A ladder of bounds on the lowest ¹A₁, ³A₁ and ³B₂ levels of two electrons on charges 1/2, 3/2, 1/2 and 1/2 (centred triangle, R = 2.5 bohr)

Two electrons move in the continuum around fixed point charges: X(2), X(3) and X(4) form an equilateral triangle, at a distance R from X(1) at its centre, where R = 2.5. In atomic units Ĥ = h₁ + h₂ + 1/r₁₂, with h = −∇²/2 − (1/2)/r_X(1) − (3/2)/r_X(2) − (1/2)/r_X(3) − (1/2)/r_X(4). Energies omit the Coulomb energy among the centres, 2·(1/4)/2.5 + (3/4)/2.5 + (1/4)/4.33 + 2·(3/4)/4.33 ≈ 0.904. The point group is C2v, with X(1) at (0, 0, −0.83), X(2) at (0, 0, 1.67), X(3) at (0, 2.17, −2.08) and X(4) at (0, −2.17, −2.08). In each of the sectors ¹A₁ (totally symmetric), ³A₁ and ³B₂ (transforming like y), the levels are E₀ ≤ E₁ ≤ …, with each multiplet counted once. Enclose E₀.

Bounds are rounded outwards (lower ones and ρ down, upper ones up). Percentage gaps come from the printed numbers.

The simplest bound unites the centres. With the hydrogen-like g_A = −∇²/2 − 3/r_A, h = (1/6)g_X(1) + (1/2)g_X(2) + (1/6)g_X(3) + (1/6)g_X(4), so dropping the repulsion and filling each g's shells gives at least −9 for singlets (1s²) and −5.625 for triplets (1s 2s). The states of h below −0.211 are counted by the eigenvalues above 1 of its Birman–Schwinger kernel. Expanding that in 1540 Sturmians, with a bound on the rest, shows that eigenvalue number 30 is at most 0.977, so there are only 29: 12×a₁ + 7×b₂ + 7×b₁ + 3×a₂. Gaussian orbitals |i⟩ approximate those, and 3×a₁ + 2×b₂ + 2×b₁ more allow for correlation. Bounds on their residuals prove h ≥ Σ eᵢ|i⟩⟨i| − 0.211(1 − P), where P projects on all 36. These are the main ones used below, with their radius about the centre of charge, their mean inverse distance from each kind of centre (which shows where they sit) and their e:

orbital | √⟨r²⟩ | ⟨1/r_X(1)⟩ | ⟨1/r_X(2)⟩ | ⟨1/r_X(3)⟩ | e
1a₁ | 1.93 | 0.43 | 1.48 | 0.24 | −1.5654
2a₁ | 2.31 | 0.73 | 0.43 | 0.41 | −0.9479
1b₂ | 3.10 | 0.39 | 0.35 | 0.38 | −0.7265
3a₁ | 4.0 | 0.36 | 0.37 | 0.28 | −0.5893
4a₁ | 4.0 | 0.31 | 0.39 | 0.28 | −0.5448
2b₂ | 3.8 | 0.31 | 0.35 | 0.34 | −0.5416
5a₁ | 4.6 | 0.33 | 0.28 | 0.25 | −0.4525
3b₂ | 6.1 | 0.22 | 0.21 | 0.20 | −0.3692
4b₂ | 5.8 | 0.20 | 0.21 | 0.22 | −0.3048

¹A₁ has 15·16/2 (a₁⊗a₁) + 9·10/2 (b₂⊗b₂) + 9·10/2 (b₁⊗b₁) + 3·4/2 (a₂⊗a₂) = 216 configurations. ³A₁ has 15·14/2 (a₁⊗a₁) + 9·8/2 (b₂⊗b₂) + 9·8/2 (b₁⊗b₁) + 3·2/2 (a₂⊗a₂) = 180 configurations. ³B₂ has 15·9 (a₁⊗b₂) + 9·3 (b₁⊗a₂) = 162 configurations. Without repulsion a configuration has its bare energy, the sum of its e. A state with an electron outside P is only known to lie above −1.5654 − 0.211 = −1.7764, a ceiling on every bound from these orbitals. Bazley's projection restores part of the repulsion: by Cauchy–Schwarz, 1/r₁₂ is at least the operator that is (Q r₁₂ Q)⁻¹ on a set Q of configurations and 0 elsewhere, so that replacement lowers every level.

Alone in Q, a configuration is lifted by 1/⟨r₁₂⟩, which is less than its true ⟨1/r₁₂⟩, while the others stay at their bare energies. The lowest few are:

sector | configuration | bare | ⟨r₁₂⟩ | bare + 1/⟨r₁₂⟩ | ⟨1/r₁₂⟩
¹A₁ | (1a₁)² | −1.5654 − 1.5654 = −3.1308 | 1.490 | −2.46 | 0.921
¹A₁ | 1a₁ 2a₁ | −1.5654 − 0.9479 = −2.5133 | 3.072 | −2.19 | 0.441
¹A₁ | 1a₁ 3a₁ | −1.5654 − 0.5893 = −2.1547 | 3.775 | −1.89 | 0.380
¹A₁ | 1a₁ 4a₁ | −1.5654 − 0.5448 = −2.1102 | 4.084 | −1.87 | 0.359
³A₁ | 1a₁ 2a₁ | −1.5654 − 0.9479 = −2.5133 | 3.311 | −2.21 | 0.347
³A₁ | 1a₁ 3a₁ | −1.5654 − 0.5893 = −2.1547 | 3.915 | −1.90 | 0.322
³A₁ | 1a₁ 4a₁ | −1.5654 − 0.5448 = −2.1102 | 4.139 | −1.87 | 0.292
³A₁ | 1a₁ 5a₁ | −1.5654 − 0.4525 = −2.0179 | 4.508 | −1.80 | 0.263
³B₂ | 1a₁ 1b₂ | −1.5654 − 0.7265 = −2.2919 | 3.617 | −2.02 | 0.325
³B₂ | 1a₁ 2b₂ | −1.5654 − 0.5416 = −2.1070 | 3.929 | −1.85 | 0.317
³B₂ | 1a₁ 3b₂ | −1.5654 − 0.3692 = −1.9346 | 5.979 | −1.77 | 0.204
³B₂ | 1a₁ 4b₂ | −1.5654 − 0.3048 = −1.8702 | 5.712 | −1.70 | 0.210

With Q made of all configurations of the lowest orbitals (39 s in all), each sector's first two levels are bounded as follows:

orbitals | size of Q in ¹A₁ | E₀ ≥ | E₁ ≥ | size of Q in ³A₁ | E₀ ≥ | E₁ ≥ | size of Q in ³B₂ | E₀ ≥ | E₁ ≥
1 | 1 | −2.5133 | −2.4597 | 0 | −2.5133 | −2.1547 | 0 | −2.2919 | −2.1070
2 | 3 | −2.4616 | −2.1552 | 1 | −2.2113 | −2.1547 | 0 | −2.2919 | −2.1070
3 | 4 | −2.4610 | −2.1548 | 1 | −2.2113 | −2.1547 | 2 | −2.1070 | −2.0155
4 | 5 | −2.4598 | −2.1547 | 1 | −2.2113 | −2.1547 | 2 | −2.1070 | −2.0155
6 | 12 | −2.4498 | −2.1505 | 6 | −2.2050 | −2.0179 | 4 | −2.1070 | −2.0137
9 | 21 | −2.4476 | −2.1491 | 12 | −2.2037 | −1.9813 | 10 | −2.0184 | −1.9346
13 | 34 | −2.4468 | −2.1486 | 21 | −2.2033 | −1.8890 | 21 | −2.0159 | −1.8702
29 | 140 | −2.4428 | −2.1464 | 111 | −2.2018 | −1.8877 | 105 | −2.0146 | −1.8236
32 | 175 | −2.4294 | −2.1398 | 143 | −2.1997 | −1.8848 | 133 | −2.0136 | −1.8216
36 | 216 | −2.4132 | −2.1349 | 180 | −2.1973 | −1.8826 | 162 | −2.0121 | −1.8199

For a normalized ψ of K symmetrized correlated Gaussians, λ = ⟨Ĥ⟩ is an upper bound and r = (Ĥ − λ)ψ is the residual. If λ < ρ ≤ E₁, then (Ĥ − E₀)(Ĥ − ρ) ≥ 0, which gives Temple's E₀ ≥ λ − ‖r‖²/(ρ − λ). Even with half its kinetic energy, h is certified to stay above −3. So with T the electrons' kinetic energy and any s > 0, Ĥ + c ≥ (T + s)/2 for c = 6 + s/2. Dividing the product by Ĥ + c discounts the residual's short wavelengths, and gives the weighted bound E₀ ≥ λ − μ(ρ + c)/(ρ − λ) for a certified μ ≥ 2⟨r|(T + s)⁻¹|r⟩. Both norms are rounded up far enough to cover the rounding of λ.

¹A₁ has ρ = −2.135, s = 2 and c = 7:

K | λ | ‖r‖² | μ | Temple's bound | weighted bound | seconds
4 | −2.347 | 1.33 | 0.0494 | −8.63 | −3.481 | 0.4
8 | −2.368 | 0.800 | 0.0167 | −5.81 | −2.717 | 0.7
16 | −2.3773 | 0.495 | 0.00434 | −4.43 | −2.4645 | 1.6
32 | −2.3790 | 0.237 | 0.000721 | −3.351 | −2.3934 | 2.7
64 | −2.37935 | 0.0909 | 7.84×10⁻⁵ | −2.752 | −2.38092 | 6.4
128 | −2.379387 | 0.0359 | 6.74×10⁻⁶ | −2.527 | −2.379522 | 23
256 | −2.3793893 | 0.0188 | 8.17×10⁻⁷ | −2.4564 | −2.3794056 | 92

In the last row ρ − λ = 0.2443893, so the weighted bound subtracts 8.17×10⁻⁷·4.865/0.2443893 ≤ 0.0000163.

³A₁ has ρ = −1.883, s = 2 and c = 7:

K | λ | ‖r‖² | μ | Temple's bound | weighted bound | seconds
4 | −2.170 | 1.10 | 0.0319 | −6.01 | −2.739 | 0.2
8 | −2.184 | 0.767 | 0.0141 | −4.74 | −2.424 | 0.5
16 | −2.1908 | 0.470 | 0.00386 | −3.72 | −2.2550 | 1.2
32 | −2.1925 | 0.211 | 0.000706 | −2.875 | −2.2042 | 2.7
64 | −2.19281 | 0.0811 | 8.25×10⁻⁵ | −2.455 | −2.19418 | 8.5
128 | −2.192845 | 0.0322 | 8.23×10⁻⁶ | −2.297 | −2.192981 | 25
256 | −2.1928480 | 0.0173 | 1.11×10⁻⁶ | −2.2487 | −2.1928664 | 94

In the last row ρ − λ = 0.3098480, so the weighted bound subtracts 1.11×10⁻⁶·5.117/0.3098480 ≤ 0.0000184.

³B₂ has ρ = −1.82, s = 2 and c = 7:

K | λ | ‖r‖² | μ | Temple's bound | weighted bound | seconds
4 | −1.988 | 1.05 | 0.0280 | −8.24 | −2.852 | 0.3
8 | −2.001 | 0.681 | 0.0104 | −5.77 | −2.299 | 0.6
16 | −2.0066 | 0.426 | 0.00296 | −4.29 | −2.0888 | 1.4
32 | −2.0079 | 0.180 | 0.000509 | −2.966 | −2.0220 | 3.2
64 | −2.00815 | 0.0725 | 7.01×10⁻⁵ | −2.394 | −2.01008 | 7.7
128 | −2.008185 | 0.0293 | 7.26×10⁻⁶ | −2.164 | −2.008385 | 27
256 | −2.0081884 | 0.0177 | 1.37×10⁻⁶ | −2.1023 | −2.0082262 | 100

In the last row ρ − λ = 0.1881884, so the weighted bound subtracts 1.37×10⁻⁶·5.18/0.1881884 ≤ 0.0000378.

Here are the lower bounds together. In brackets is each one's gap to the best upper bound, relative to the ionization energy (the ion's ground energy, from a separate trial function, less this level's upper bound: −1.565 + 2.379 = 0.814 for ¹A₁, −1.565 + 2.192 = 0.627 for ³A₁, −1.565 + 2.008 = 0.443 for ³B₂).

method | ¹A₁ | ³A₁ | ³B₂
united centres | −9 (813%) | −5.625 (547%) | −5.625 (816%)
bare | −3.1308 (92%) | −2.5133 (51%) | −2.2919 (64%)
Bazley, one configuration | −2.5133 (16%) | −2.2113 (2.9%) | −2.1070 (22%)
Bazley, 36 orbitals | −2.4132 (4.2%) | −2.1973 (0.71%) | −2.0121 (0.88%)
Temple | −2.4564 (9.5%) | −2.2487 (8.9%) | −2.1023 (21%)
weighted | −2.3794056 (0.0020%) | −2.1928664 (0.0029%) | −2.0082262 (0.0085%)
E₀ ∈ | [−2.3794056, −2.3793893] | [−2.1928664, −2.1928480] | [−2.0082262, −2.0081884]

³A₁ − ¹A₁ is in [0.1865229, 0.1865576], and the first row whose bound on ³A₁ proves that order is "Bazley, one configuration". ³B₂ − ¹A₁ is in [0.3711631, 0.3712172], and the first row whose bound on ³B₂ proves that order is "bare". The lowest triplet is ³A₁, as the same methods give ³B₂ ≥ −2.0082262, ³B₁ ≥ −1.9166 and at least −1.7764 in every other sector. The last trial functions have these means, which are not bounds (Σ runs over the electrons, and equivalent centres are averaged):

state | kinetic energy | r₁₂ | 1/r₁₂ | Σ1/r_X(1) | Σ1/r_X(2) | Σ1/r_X(3)
¹A₁ | 1.417 | 2.34 | 0.574 | 0.966 | 2.239 | 0.529
³A₁ | 1.447 | 3.85 | 0.293 | 1.051 | 1.821 | 0.676
³B₂ | 1.399 | 4.48 | 0.250 | 0.779 | 1.729 | 0.674